Valence bonds for a Heisenberg magnet on a graph of five sites and five bonds

Site i has spin sᵢ and spin vector Sᵢ (ħ = 1). Enclose the lowest level E₀ of total spin 1/2, for
  (a) H = S₁·S₂ + S₁·S₃ + 2S₂·S₄ + 2S₃·S₄ + 2S₄·S₅, with all spins 1/2
  (b) H = 2S₁·S₂ + 2S₁·S₃ + S₂·S₄ + S₃·S₄ + S₄·S₅, with all spins 1/2
  (c) H = 2S₁·S₂ + 2S₁·S₃ − S₂·S₄ − S₃·S₄ + 2S₄·S₅, with all spins 1/2
  (d) H = S₁·S₂ + S₁·S₃ + S₂·S₄ + S₃·S₄ + 5S₄·S₅, with all spins 1/2

Bounds, including those on percentages, are rounded outwards (lower ones down, upper ones up). Percentages come from the rounded numbers as printed.

(a) Let (i j) be the singlet ↑ᵢ↓ⱼ − ↓ᵢ↑ⱼ, and let the unpaired spin point up. A basis is a = (1 2)(3 4), b = (2 3)(4 5), c = (1 2)(4 5), d = (1 4)(2 3), e = (2 5)(3 4). The operator Tᵢⱼ = ½ − 2Sᵢ·Sⱼ is 1 minus the swap, and crossed bonds reduce by (1 3)(2 4) = (1 2)(3 4) + (1 4)(2 3) and (1 3)↑₂ = (1 2)↑₃ + (2 3)↑₁. It turns a, b, c, d, e into
  T₁₂: 2a, −c, 2c, −a, −a
  T₁₃: a + d, b + c, b + c, a + d, −a − b − c − d
  T₂₄: a + d, b + e, −a − b − d − e, a + d, b + e
  T₃₄: 2a, −e, −a, −a, 2e
  T₄₅: −c, 2b, 2c, −b, −b
Here H = 2 + K/2 with K = −T₁₂ − T₁₃ − 2T₂₄ − 2T₃₄ − 2T₄₅, and
  Ka = −9a + 2c − 3d
  Kb = −7b
  Kc = 4a + b − 7c + 2d + 2e
  Kd = 2b − 3d
  Ke = 2a + b + c + d − 6e

The characteristic polynomial is x⁵ + 32x⁴ + 390x³ + 2256x² + 6169x + 6384 = (x + 3)(x + 7)(x³ + 22x² + 149x + 304). At x = −10.85 − u, x³ + 22x² + 149x + 304 is −(u³ + 10.55u² + 24.7675u + 0.0441…), which has no zero for u ≥ 0, and at x = −10.84 it has the other sign, about 0.20. The factor x + 7 vanishes at −7 and x + 3 vanishes at −3. So the lowest root lies between −10.85 and −10.84. Hence −3.425 ≤ E₀ ≤ −3.42. The best single pairing, (1 2)(4 5), has −9/4, so resonance supplies between 34% and 35% of E₀.

(b) Here H = 7/4 + K/2 with K = −2T₁₂ − 2T₁₃ − T₂₄ − T₃₄ − T₄₅, and
  Ka = −9a + c − 3d
  Kb = −5b
  Kc = 2a − b − 8c + d + e
  Kd = b − 3d
  Ke = 4a + 2b + 2c + 2d − 3e

The characteristic polynomial is x⁵ + 28x⁴ + 294x³ + 1440x² + 3289x + 2820 = (x + 3)(x + 5)(x³ + 20x² + 119x + 188). At x = −9.89 − u, x³ + 20x² + 119x + 188 is −(u³ + 9.67u² + 16.8363u + 0.0296…), and at x = −9.88 it is about 0.14. The factor x + 5 vanishes at −5 and x + 3 vanishes at −3. So the lowest root lies between −9.89 and −9.88. Hence −3.195 ≤ E₀ ≤ −3.19. The best single pairing, (1 3)(2 4), has −9/4, so resonance supplies between 29% and 30% of E₀.

(c) Here H = 1 + K/2 with K = −2T₁₂ − 2T₁₃ + T₂₄ + T₃₄ − 2T₄₅, and
  Ka = −3a + 2c − d
  Kb = −5b
  Kc = −2a − 3b − 10c − d − e
  Kd = 2b − d
  Ke = 4a + 5b + 2c + 2d + 3e

The characteristic polynomial is x⁵ + 16x⁴ + 62x³ − 56x² − 543x − 440 = (x + 1)(x + 5)(x³ + 10x² − 3x − 88). At x = −9.31 − u, x³ + 10x² − 3x − 88 is −(u³ + 17.93u² + 70.8283u + 0.263…), and at x = −9.3 it is 0.443. The factor x + 5 vanishes at −5 and x + 1 vanishes at −1. So the lowest root lies between −9.31 and −9.3. Hence −3.655 ≤ E₀ ≤ −3.65. The best single pairing, (1 3)(4 5), has −3, so resonance supplies between 17% and 18% of E₀.

(d) Here H = 9/4 + K/2 with K = −T₁₂ − T₁₃ − T₂₄ − T₃₄ − 5T₄₅, and
  Ka = −6a + 5c − 2d
  Kb = −12b
  Kc = 2a − 13c + d + e
  Kd = 5b − 2d
  Ke = 2a + 5b + c + d − 3e

The characteristic polynomial is x⁵ + 36x⁴ + 456x³ + 2452x² + 5608x + 4512 = (x + 2)(x + 12)(x³ + 22x² + 124x + 188). At x = −14.2 − u, x³ + 22x² + 124x + 188 is −(u³ + 20.6u² + 104.12u + 0.008), and at x = −14.19 it is about 1.03. The factor x + 12 vanishes at −12 and x + 2 vanishes at −2. So the lowest root lies between −14.2 and −14.19. Hence −4.85 ≤ E₀ ≤ −4.845. The best single pairing, (1 2)(4 5), has −9/2, so resonance supplies between 7.1% and 7.3% of E₀.